Weighted clusters for the mixed-spin (1, 1/2) Heisenberg model on a 1/3-depleted triangular lattice, J = (−1, 0.8, 0.2)

Spins 1 (A sites) and 1/2 (B and C sites) sit on an infinite triangular lattice with 1/3 of its sites removed. Its 2D cell has four sites (A1, A2, B, C), and B(−1,0) is B shifted by (−1,0) cells. Each cell's seven bonds form three symmetry classes:
class 1, J₁ = −1: A1–B, A1–B(−1,0), A2–B, A2–B(−1,0) (making one-dimensional strands)
class 2, J₂ = 0.8: A1–C(0,−1), A2–C (making three-site paths)
class 3, J₃ = 0.2: A1–A2 (making dimers)
H = Σ J Sᵢ·Sⱼ counts each bond once, with ħ = 1. Bound the ground-state energy per site, e.

Bounds are rounded outwards (lower ones down, upper ones up). Gaps and percentages come from the printed numbers.

Let c₁, c₂, c₃ be the means of ⟨S·S⟩ over each class. Then e = −c₁ + 0.4 c₂ + 0.05 c₃. Adding angular momenta shows −c₁ ≥ −1/2 on a bond, c₂ + c₃ ≥ −5/2 on a two-arm star (A1, C(0,−1), A2) and 2c₂ ≥ −3/2 on a two-arm star (C, A2, A1(0,1)). Multiplying by 1, 0.05 and 0.175 and summing gives e ≥ −0.8875.

Any state bounds e from above. These repeat a unit along the given cell vectors, perhaps with commuting or disjoint gates on top, so that interval arithmetic can evaluate them on the infinite lattice.
optimized unit | repeated by | e ≤
four unentangled spins | (1,0) (0,1) | −0.65 + 10⁻⁶
four spins with 7 commuting gates exp(−iθSᶻSᶻ), one a bond, in local axes | (1,0) (0,1) | −0.7174
two 12-site clusters | (3,0) (0,2) | −0.7230
two 12-site clusters joined by four 3-site and two 2-site gates | (3,0) (0,2) | −0.7246

For Anderson's cluster bound, spread one cell's total couplings, −4 for c₁, 1.6 for c₂ and 0.2 for c₃, over the matching terms in a cluster, to make an operator W. Averaged over its symmetry copies, ⟨W⟩ = 4e in the ground state, so e ≥ λ/4 for its lowest eigenvalue λ. The weights can be tuned, and other terms added with weights that cancel over equivalent places, since neither changes that average. These are six of 44 clusters tried with tuned weights, each the best trade-off of bound and simplicity in its size range, except V, picked as a weaker contrast:
I, a class-3 bond with its four neighbours: A1, A2, B, B(−1,0), C, C(0,−1)
II, A1 with its four neighbours and one further site: A1, A2, C(0,−1), A2(0,−1), B, B(−1,0)
III, A1 with its four neighbours and three further sites: A1, A2, C(0,−1), A2(0,−1), B, B(−1,0), B(0,−1), B(−1,−1)
IV, C with its two neighbours and eight further sites: C, A2, A1(0,1), A1, A2(0,1), C(0,1), C(0,−1), B, B(−1,0), B(0,1), B(−1,1)
V, B with its four neighbours and six further sites: B, A1, A2, A1(1,0), A2(1,0), B(1,0), B(−1,0), C, C(1,0), C(0,−1), C(1,−1)
VI, A1 with its four neighbours and seven further sites: A1, A2, C(0,−1), A2(0,−1), C, A1(0,−1), B, B(−1,0), A1(1,0), A1(−1,0), B(0,−1), B(−1,−1)

The table has certified lower bounds on e, with the number of free weights in brackets. The gap is from a row's best bound to the best trial state's energy, relative to that energy's magnitude, 0.7246.
cluster | sites | bonds by class | equal weights | tuned weights | added pair terms | added four-site terms | gap | seconds
I | 6 | 4+2+1 | −0.7901 | none free | none free | none free | 9.0% | <0.1
II | 6 | 4+2+1 | −0.7394 | −0.7335 (2) | none free | none free | 1.2% | 0.1
III | 8 | 6+2+1 | −0.7326 | −0.7290 (3) | −0.7289 (6) | −0.7289 (30) | 0.59% | 0.4
IV | 11 | 8+4+2 | −0.7588 | −0.7288 (2) | −0.7279 (4) | −0.7279 (14) | 0.46% | 2
V | 11 | 8+4+2 | −0.7850 | −0.7830 (1) | −0.7826 (2) | −0.7826 (10) | 8.0% | 1
VI | 12 | 10+3+2 | −0.7581 | −0.7288 (7) | −0.7279 (18) | not run | 0.46% | 40
On IV, tuned weights close 88% of the gap from −0.7588, added pair terms 2.6% and added four-site terms none. The 8 sites of III beat the 11 of V by 0.0537.

Number the sites of III from 1 to 8. Each row's terms share its weight evenly.
for | terms | equal weight | mean in a ground state of that W | tuned weight
c₁ | 1–5, 1–6 | −4/3 | 0.475 | −1.9
c₁ | 2–5, 2–6 | −4/3 | 0.498 | −0.5
c₁ | 4–7, 4–8 | −4/3 | 0.482 | −1.6
c₂ | 1–3 | 0.8 | −0.752 | 0.8
c₂ | 3–4 | 0.8 | −0.716 | 0.8
c₃ | 1–2 | 0.2 | 0.917 | 0.2
Equal weights let c₁ be 0.475 on 1–5 but 0.498 on the equivalent 2–5. Tuning gives these two terms the weights −0.95 and −0.25, and both means become 0.483 in a mixture of the tuned W's lowest states. For total Sᶻ = 5/2, 7/2, 9/2, 11/2, W's lowest levels are −2.9163, −2.9163, −2.9163, −1.0000, and no other sector goes below the least of them. With these rounded weights, interval Cholesky factorization proves W ≥ −2.9164, so e ≥ −0.7291. The table's −0.7290 comes from a separate certificate, with the weights tuned to seven decimals.

The best lower bound is the table's entry for IV with added pair terms, whose certificate isn't printed. So −0.7279 ≤ e ≤ −0.7246, which is 0.0746 to 0.0779 below the unentangled state's −0.65. Diagonalizing 12 sites with periods (2,−1) (1,1) gives an uncertified −0.7282, which the lower bound rules out for the infinite lattice.
uncertified mean | optimum of cluster IV | best trial state | difference × coefficient in e
c₁ | 0.4809 | 0.4761 | 0.0048
c₂ | −0.7276 | −0.7314 | −0.0015
c₃ | 0.8818 | 0.8806 | −0.0001
The last column adds up to 0.0032, which differs from cluster IV's gap of 0.0033 owing to rounding.

Retuning cluster IV, without added terms, at other values of J₃ gives these bounds, beside its uncertified means:
J₃ | e ≥ | c₁ | c₂ | c₃
−0.4 | −0.8680 | 0.49 | −0.71 | 0.95
−0.2 | −0.8209 | 0.49 | −0.71 | 0.94
0 | −0.7744 | 0.49 | −0.72 | 0.92
0.4 | −0.6849 | 0.48 | −0.73 | 0.85
0.6 | −0.6644 | 0.29 | −0.73 | −0.55
1 | −0.7655 | 0.19 | −0.70 | −1.17
Used as a trial state at another J₃, the original ground state has energy e + (0.25 c₃)(J₃ − 0.2), which can't be below that row's bound. Since e ≤ −0.7246, J₃ = 0.4 gives c₃ ≥ (−0.6849 + 0.7246)/0.05 ≥ 0.794 and J₃ = −0.4 gives c₃ ≤ (−0.8680 + 0.7246)/(−0.15) ≤ 0.956.